Which excitation classes a density-matrix bound needs: carbon trioxide (CO₃) with O2–O3 at 1.9 Å, (10e, 9o)

The model geometry is planar C2v, with these bond lengths in Å: C–O1 1.16; C–O2, C–O3 1.31; O2–O3 1.47. From there O2–O3 is set to 1.9 Å, with the other exactly given coordinates fixed. H is the Coulomb Hamiltonian of 10 electrons in the 9 natural orbitals of a ¹A₁ CASSCF/cc-pVDZ solution, with 10 inner orbitals (6 a₁, 1 a₂, 3 b₂) kept full. This finite model is defined by its integrals in double precision, and its lower bounds say nothing about the continuum.

Orbitals (C2v labels; main atomic weights):
1 (b₁): π(C–O, O–O); O2/O3 2p 84%, C 2p 15%
2 (a₁): σ(C–O, O–O); O2/O3 2p 65%, C 2s 17%
3 (b₂): σ(C–O2, C–O3); O2/O3 2p 67%, C 2p 23%
4 (b₁): π(C–O1); O1 2p 72%, C 2p 23%
5 (a₁): σ(O2–O3); O2/O3 2p 96%
6 (b₂): σ*(O2–O3); O2/O3 2p 99%
7 (b₁): π*(C–O); C 2p 59%, O1 2p 26%
8 (a₁): σ*(C–O2, C–O3); C 2s 42%, O2/O3 2p 26%
9 (b₂): σ*(C–O2, C–O3); C 2p 52%, O2/O3 2p 20%, non-valence 12%

The determinant Φ with occupations |222220000⟩ lies at −262.2788 hartree. E is H's lowest singlet eigenvalue, in millihartree (mEh) from there, and −E will be called the correlation energy. If operators are sorted by whether each index is filled or empty in Φ, which classes tighten the lower bound?

Energy bounds are rounded outwards (lower ones down, upper ones up). The gaps and percentages that follow come from the printed numbers.

⟨H⟩ is linear in the one- and two-electron density matrices (the moments), so its minimum under conditions that every state obeys is a lower bound, here certified in interval arithmetic. The minimizing moments are called the optimum. With annihilators a, occupations n = a†a and their total N, ⟨B†B⟩ ≥ 0 for any linear combination B of monomials aa (D), a†a† (Q) or a†a (G). For aaa (T1) or a†aa (T2), the three-electron terms cancel in ⟨B†B + BB†⟩ ≥ 0. The moments are spin-invariant, and obey the sum rules ⟨X(N − 10)⟩ = ⟨XS_z⟩ = 0 for X = 1 or a†a.

Full CI (1,386 ¹A₁ functions) gives a state Ψ with the leading weights |222220000⟩ 0.798, |222202000⟩ 0.154, |222020200⟩ 0.016, |221211010⟩ 0.0054, |211220011⟩ 0.0048, |222002200⟩ 0.0031 and occupations 1.994, 1.983, 1.975, 1.959, 1.669, 0.332, 0.046, 0.024, 0.017. Ψ proves E ≤ −211.222 and is numerically exact, so a lower bound's gap to that is its own slack. DQG gives E ≥ −229.15 in 0.2 s, a gap of 17.928 mEh, or 8.5% of the correlation energy.

Write o for an annihilator on the filled orbitals 1, 2, 3, 4 and 5, and v for one on the empty 6, 7, 8 and 9. The column Φ has ⟨B†B⟩, or ⟨B†B + BB†⟩, in Φ for a monomial B on distinct spin orbitals. Moments are uncertified. Barring one class of monomials from the B of DQG gives:
class | monomials | Φ | E ≥ without it | factor on the gap
oo (D) | C(10,2) = 45 | 1 | −233.2 | ×1.23
ov (D) | 10×8 = 80 | 0 | −231.4 | ×1.13
vv (D) | C(8,2) = 28 | 0 | −233.5 | ×1.24
o†o† (Q) | C(10,2) = 45 | 0 | −240.0 | ×1.61
o†v† (Q) | 10×8 = 80 | 0 | −233.3 | ×1.23
v†v† (Q) | C(8,2) = 28 | 1 | −238.1 | ×1.50
o†o (G) | 10×10 = 100 | 0 | −480 | ×15.0
o†v (G) | 10×8 = 80 | 0 | −796 | ×32.6
v†o (G) | 8×10 = 80 | 1 | −682 | ×26.3
v†v (G) | 8×8 = 64 | 0 | −626 | ×23.1

Without vv, the optimum violates D, for example on orbitals 5 [σ(O2–O3)], 6 [σ*(O2–O3)] and 8 [σ*(C–O2, C–O3)]. Take B₁ = a₅↓a₅↑, B₂ = a₆↓a₆↑ and B₃ = a₈↓a₈↑.
rounded mean of | Ψ | optimum
B₁†B₁ = n₅↑n₅↓ | 0.831 | 0.838
B₂†B₂ = n₆↑n₆↓ | 0.162 | 0.163
B₃†B₃ = n₈↑n₈↓ | 0.005 | 0.005
B₁†B₂ = a†₅↑a†₅↓a₆↓a₆↑ | −0.366 | −0.357
B₁†B₃ = a†₅↑a†₅↓a₈↓a₈↑ | −0.005 | −0.040
B₂†B₃ = a†₆↑a†₆↓a₈↓a₈↑ | 0.003 | −0.007
For B = B₁ + 2B₂ + 2B₃, the last column gives ⟨B†B⟩ = 0.838 + 4×0.163 + 4×0.005 − 4×0.357 − 4×0.040 − 8×0.007 = −0.134, against 0.039 in Ψ.

Without o†o†, the optimum violates Q, for example on orbitals 5 [σ(O2–O3)] and 6 [σ*(O2–O3)]. Take B₁ = a†₆↑a†₆↓ and B₂ = a†₅↑a†₅↓.
rounded mean of | Ψ | optimum
B₁†B₁ = (1−n₆↑)(1−n₆↓) = 1 − n₆↑ − n₆↓ + n₆↑n₆↓ | 0.830 | 0.771
B₂†B₂ = (1−n₅↑)(1−n₅↓) = 1 − n₅↑ − n₅↓ + n₅↑n₅↓ | 0.162 | 0.119
B₁†B₂ = a₆↓a₆↑a†₅↑a†₅↓ = a†₅↑a†₅↓a₆↓a₆↑ | −0.366 | −0.349
In the last column the cross term's size exceeds the Cauchy–Schwarz limit √(0.771×0.119) = 0.303. For B = B₁ + 2B₂, ⟨B†B⟩ = 0.771 + 4×0.119 − 4×0.349 = −0.149, against 0.014 in Ψ.

Without o†v, the optimum violates G, for example on orbitals 5 [σ(O2–O3)] and 6 [σ*(O2–O3)]. Take B₁ = a†₆↓a₅↓ and B₂ = a†₅↑a₆↑.
rounded mean of | Ψ | optimum
B₁†B₁ = n₅↓(1−n₆↓) = n₅↓ − n₅↓n₆↓ | 0.833 | 0.604
B₂†B₂ = (1−n₅↑)n₆↑ = n₆↑ − n₅↑n₆↑ | 0.165 | 0.108
B₁†B₂ = a†₅↓a₆↓a†₅↑a₆↑ = a†₅↑a†₅↓a₆↓a₆↑ | −0.366 | −0.303
In the last column the cross term's size exceeds the Cauchy–Schwarz limit √(0.604×0.108) = 0.255. For B = B₁ + 2B₂, ⟨B†B⟩ = 0.604 + 4×0.108 − 4×0.303 = −0.176, against 0.029 in Ψ.

Now add one three-index class to DQG. An eigenvalue is the least value of a condition's mean square over B with coefficients of norm 1, here at the DQG optimum (– if above −10⁻⁵).
class | monomials | Φ | eigenvalue | E ≥ | gap closed
ooo (T1) | C(10,3) = 120 | 1 | – | −229.15 | 0%
oov (T1) | C(10,2)×8 = 360 | 0 | −0.0050 | −226.34 | 16%
ovv (T1) | 10×C(8,2) = 280 | 0 | −0.0040 | −227.59 | 8.7%
vvv (T1) | C(8,3) = 56 | 1 | – | −229.15 | 0%
o†oo (T2) | 10×C(10,2) = 450 | 0 | −0.0057 | −228.86 | 1.6%
o†ov (T2) | 10×10×8 = 800 | 0 | −0.0066 | −225.93 | 18%
o†vv (T2) | 10×C(8,2) = 280 | 1 | – | −229.15 | 0%
v†oo (T2) | 8×C(10,2) = 360 | 1 | – | −229.15 | 0%
v†ov (T2) | 8×10×8 = 640 | 0 | −0.0074 | −225.66 | 19%
v†vv (T2) | 8×C(8,2) = 224 | 0 | −0.0010 | −229.08 | 0.4%

Within v†ov, the DQG optimum violates T2, for example on orbitals 4 [π(C–O1)], 6 [σ*(O2–O3)] and 7 [π*(C–O)]. For B = a†₆↓a₇↓a₄↑ (braces are anticommutators), {B†, B} = n₄↑(1−n₆↓)n₇↓ + (1−n₄↑)n₆↓(1−n₇↓) = n₆↓ − n₄↑n₆↓ + n₄↑n₇↓ − n₆↓n₇↓ has the mean 0.002 in Ψ, but −0.007 in that optimum. Alone, this inequality gives E ≥ −228.78, closing 2.1% of the gap.

Two classes in the same B also bring their cross terms. The best six of the 21 pairs within T1 or T2:
pair | their separate shares | E ≥ | gap closed
o†ov with v†vv | 18% and 0.4% | −221.32 | 44%
o†oo with v†ov | 1.6% and 19% | −221.92 | 40%
o†ov with v†ov | 18% and 19% | −222.27 | 38%
oov with ovv | 16% and 8.7% | −222.97 | 34%
o†ov with v†oo | 18% and 0% | −223.09 | 34%
o†vv with v†ov | 0% and 19% | −223.43 | 32%

Across o†ov and v†vv, the DQG optimum violates T2, for example on orbitals 5 [σ(O2–O3)], 6 [σ*(O2–O3)] and 8 [σ*(C–O2, C–O3)]. Take B₁ = a†₈↓a₈↑a₆↑ and B₂ = a†₅↓a₆↑a₅↑.
rounded mean of | Ψ | DQG
{B₁†, B₁} = n₆↑n₈↑(1−n₈↓) + (1−n₆↑)(1−n₈↑)n₈↓ = n₈↓ + n₆↑n₈↑ − n₆↑n₈↓ − n₈↑n₈↓ | 0.0058 | 0.0029
{B₂†, B₂} = n₅↑(1−n₅↓)n₆↑ + (1−n₅↑)n₅↓(1−n₆↑) | 0.0011 | 0.0010
{B₁†, B₂} = −[n₆↑ + (1−n₆↑)]a†₅↓a†₈↑a₈↓a₅↑ = −a†₅↓a†₈↑a₈↓a₅↑ | −0.0008 | −0.0031
In the last column the cross term's size exceeds the Cauchy–Schwarz limit √(0.0029×0.0010) = 0.0017. For B = B₁ + B₂, ⟨B†B + BB†⟩ = 0.0029 + 0.0010 − 2×0.0031 = −0.0023, against 0.0053 in Ψ. Alone, this 2×2 block gives E ≥ −229.10, closing 0.3% of the gap.

Across o†oo and v†ov, the DQG optimum violates T2, for example on orbitals 3 [σ(C–O2, C–O3)], 5 [σ(O2–O3)] and 8 [σ*(C–O2, C–O3)]. Take B₁ = a†₈↓a₈↑a₃↑ and B₂ = a†₅↓a₅↑a₃↑.
rounded mean of | Ψ | DQG
{B₁†, B₁} = n₃↑n₈↑(1−n₈↓) + (1−n₃↑)(1−n₈↑)n₈↓ = n₈↓ + n₃↑n₈↑ − n₃↑n₈↓ − n₈↑n₈↓ | 0.0056 | 0.0032
{B₂†, B₂} = n₃↑n₅↑(1−n₅↓) + (1−n₃↑)(1−n₅↑)n₅↓ | 0.0023 | −0.0001
{B₁†, B₂} = [n₃↑ + (1−n₃↑)]a†₅↓a†₈↑a₈↓a₅↑ = a†₅↓a†₈↑a₈↓a₅↑ | 0.0008 | 0.0031
The last column's −0.0001 for B₂ is already impossible, and the cross term makes it worse. For B = B₁ − B₂, ⟨B†B + BB†⟩ = 0.0032 − 0.0001 − 2×0.0031 = −0.0031, against 0.0063 in Ψ. Alone, this 2×2 block gives E ≥ −229.05, closing 0.6% of the gap.

From the best pair, classes are added according to the eigenvalue that they expose at the last optimum.
added | eigenvalue | spin-adapted operators | E ≥ | gap over −E | DQG gap closed | seconds
o†ov, v†vv | −0.0082 | 388 | −221.32 | 4.8% | 44% | 0.5
v†oo | −0.0077 | 528 | −217.24 | 2.8% | 66% | 0.7
v†ov | −0.0050 | 768 | −214.35 | 1.5% | 83% | 1.5
o†oo | −0.0015 | 943 | −212.544 | 0.63% | 93% | 2.5
o†vv | −0.00036 | 1053 | −211.788 | 0.27% | 97% | 3.4
ooo, oov, ovv, vvv | not calculated | 1377 | −211.787 | 0.27% | 97% | 4.1

With 28% of the operators, o†ov and v†vv bring 45% of what all of T1 and T2 bring.